The ground-state spin of Ni₄Mn₄ as an 8-site fragment of the face-centred cubic lattice

Sites 1, 2, 3, 8 are Ni²⁺ (s = 1); sites 4, 5, 6, 7 are Mn²⁺ (s = 5/2). H = Σ J Sᵢ·Sⱼ over 16 bonds (model values, cm⁻¹):
J = 12 on 1–5, 2–7, 3–8
J = 10 on 1–2, 1–3, 2–3
J = 4 on 3–4, 3–5, 3–6, 3–7, 4–8, 5–8, 6–8, 7–8
J = 2 on 4–6, 5–7
Without diagonalizing, which total spin from 0 to 14 has the least energy E(S)? M is the total Sᶻ.

Bounds are rounded outwards (lower ones down, upper ones up). Differences and the percentage come from the printed bounds.

Lieb–Mattis fails on the loop 1–2–3–1, with its 3 antiferromagnetic bonds. A best collinear state turns 2, 3, 4, 5 down and frustrates 2–3, 3–4, 3–5, 6–8, 7–8, for an energy −207 + 2×50 = −107 and |M| = 0.

S(A) sums the spins on the sites A, and a ⊗ b → c gives the sizes of two spins and of their sum. In a coupled state Sᵢ acts as gᵢS(A) (projection theorem), with g = 1 at first. Joining A to B adds the energy K times the product S(A)·S(B), where K = Σ J gᵢgⱼ over the bonds between them:
  Align S(1,7) to 7/2: g = 2/7 for s = 1 and 5/7 for s = 5/2.
  Align S(2,5) to 7/2: g = 2/7 for s = 1 and 5/7 for s = 5/2.
  S₄ with S₆, 5/2 ⊗ 5/2 → 0: product (0 − 8.75 − 8.75)/2 = −8.75, K = 2, energy −17.5.
  S₃ with S₈, 1 ⊗ 1 → 0: product (0 − 2 − 2)/2 = −2, K = 12, energy −24.
  S(1,7) with S(2,5), 7/2 ⊗ 7/2 → 0: product (0 − 15.75 − 15.75)/2 = −15.75, K = 10×(2/7)×(2/7) + 2×12×(2/7)×(5/7) + 2×(5/7)×(5/7) = 330/49, energy −1485/14.
So min E ≤ −17.5 − 24 − 1485/14 = −1033/7, with S = 0. A matrix-product state certifies E(0) ≤ −151.88. Any sector with a lower bound above that is out.

Split H − 34M into solvable pieces, whose minima add up to a lower bound. M′ is a piece's own M:
  2 S₁·S₂ − 2M′ is least at 1 ⊗ 1 → 0: 2×(−2) − 2×0 = −4
  8 S₁·S₅ − 20M′ is least at 1 ⊗ 5/2 → 3/2: 8×(−3.5) − 20×(3/2) = −58; likewise S₂·S₇
  6 S₃·S₈ is least at 1 ⊗ 1 → 0: 6×(−2) = −12
  −2 S₄·S₆ is least at 5/2 ⊗ 5/2 → 5: 2×(−6.25) = −12.5
  2 S₅·S(1,8) − 5M′ is least at 5/2 ⊗ 2 → 3/2: 2×(−5.5) − 5×(3/2) = −18.5; likewise S₇·S(2,8)
  4 S(1,2,3)² − 4M′ is least at spin 0: 4×0 − 4×0 = 0
  S(1,3,5)² − 3M′ is least at spin 1/2: 0.75 − 3×(1/2) = −0.75; likewise S(2,3,7)²
  2 S(3,4,6,8)² − 18M′ is least at spin 4: 2×20 − 18×4 = −32
  S(3,5,7,8)² − 6M′ is least at spin 2: 6 − 6×2 = −6
Bonds in several pieces get their full J: 8 + 2 = 10 on 1–2, 1–3; 8 + 2×2 = 12 on 1–5; 2×2 = 4 on 3–5, 5–8; 6 + 4 + 2 = 12 on 3–8; 4 − 2 = 2 on 4–6 (and bonds equivalent by symmetry). The pieces' fields total 20 + 5 + 4 + 3 + 2 = 34 on 1, 2; 18 + 6 + 4 + 2×3 = 34 on 3; 18 on 4, 6; 20 + 6 + 5 + 3 = 34 on 5, 7; 18 + 6 + 2×5 = 34 on 8. The field missing on single spins costs at most 2×16×(5/2) = 80. Subtract the squares' s(s+1) terms, 114. The sum is −4 − 2×58 − 12 − 12.5 − 2×18.5 − 2×0.75 − 32 − 6 − 80 − 114 = −415, so at M = S, E(S) ≥ −415 + 34S. That reaches −151.88 at S ≈ 7.74, and excludes S ≥ 8.

A moment bound minimizes ⟨H⟩ requiring only ⟨O†O⟩ ≥ 0 for spin polynomials O of a given degree (at degree 3, scalars and vectors on connected sites), and that S² acts as S(S+1) in the moments used. Optimality adds two facts about a sector's lowest state: ⟨[H, Sᵢ·Sⱼ×Sₖ]⟩ = 0, and ⟨[O, [H, O]]⟩ ≥ 0 for O = Σ c Sᵢ·Sⱼ. Certified bounds on E(S) (costs are for S = 0), with a dash where one wasn't run:
S | multiplets | degree 1 (14 moments, <0.1 s) ≥ | degree 2 (168, <0.1 s) ≥ | + optimality (168, 0.1 s) ≥ | + degree 3 (962, 5 s) ≥ | trial ≤
0 | 330 | −185.90 | −152.70 | −152.45 | −151.89 | −151.88
1 | 933 | −185.50 | −151.33 | −150.98 | −150.04 | −149.91
2 | 1383 | −184.58 | −148.87 | – | – | –
3 | 1624 | −183.17 | −145.63 | – | – | –
4 | 1648 | −181.25 | −141.99 | – | – | –
5 | 1489 | −178.77 | −137.91 | – | – | –
6 | 1211 | −175.30 | −132.99 | – | – | –
7 | 890 | −167.00 | −124.00 | – | – | –
The spins not listed are already excluded.

Degree 1 removes none; degree 2 removes S = 1 to 7. E(0) is enclosed to 0.01 cm⁻¹ (0.0066% of 151.88). So the ground state has S = 0, as the collinear state suggests. The lowest level of another spin lies between −150.04 + 151.88 = 1.84 and −149.91 + 151.89 = 1.98 cm⁻¹ higher.

Uncertified, symmetrized ⟨Sᵢ·Sⱼ⟩ at S = 0 in the last relaxation (trial state in brackets), for one bond of each symmetry class: −0.88 (−0.88) on 1–2, −0.31 (−0.31) on 1–3, −3.36 (−3.36) on 1–5, 0.00 (0.00) on 3–4, 0.28 (0.28) on 3–5, −1.93 (−1.93) on 3–8, −8.75 (−8.75) on 4–6, 0.00 (0.00) on 4–8, −7.63 (−7.63) on 5–7, −0.31 (−0.31) on 5–8.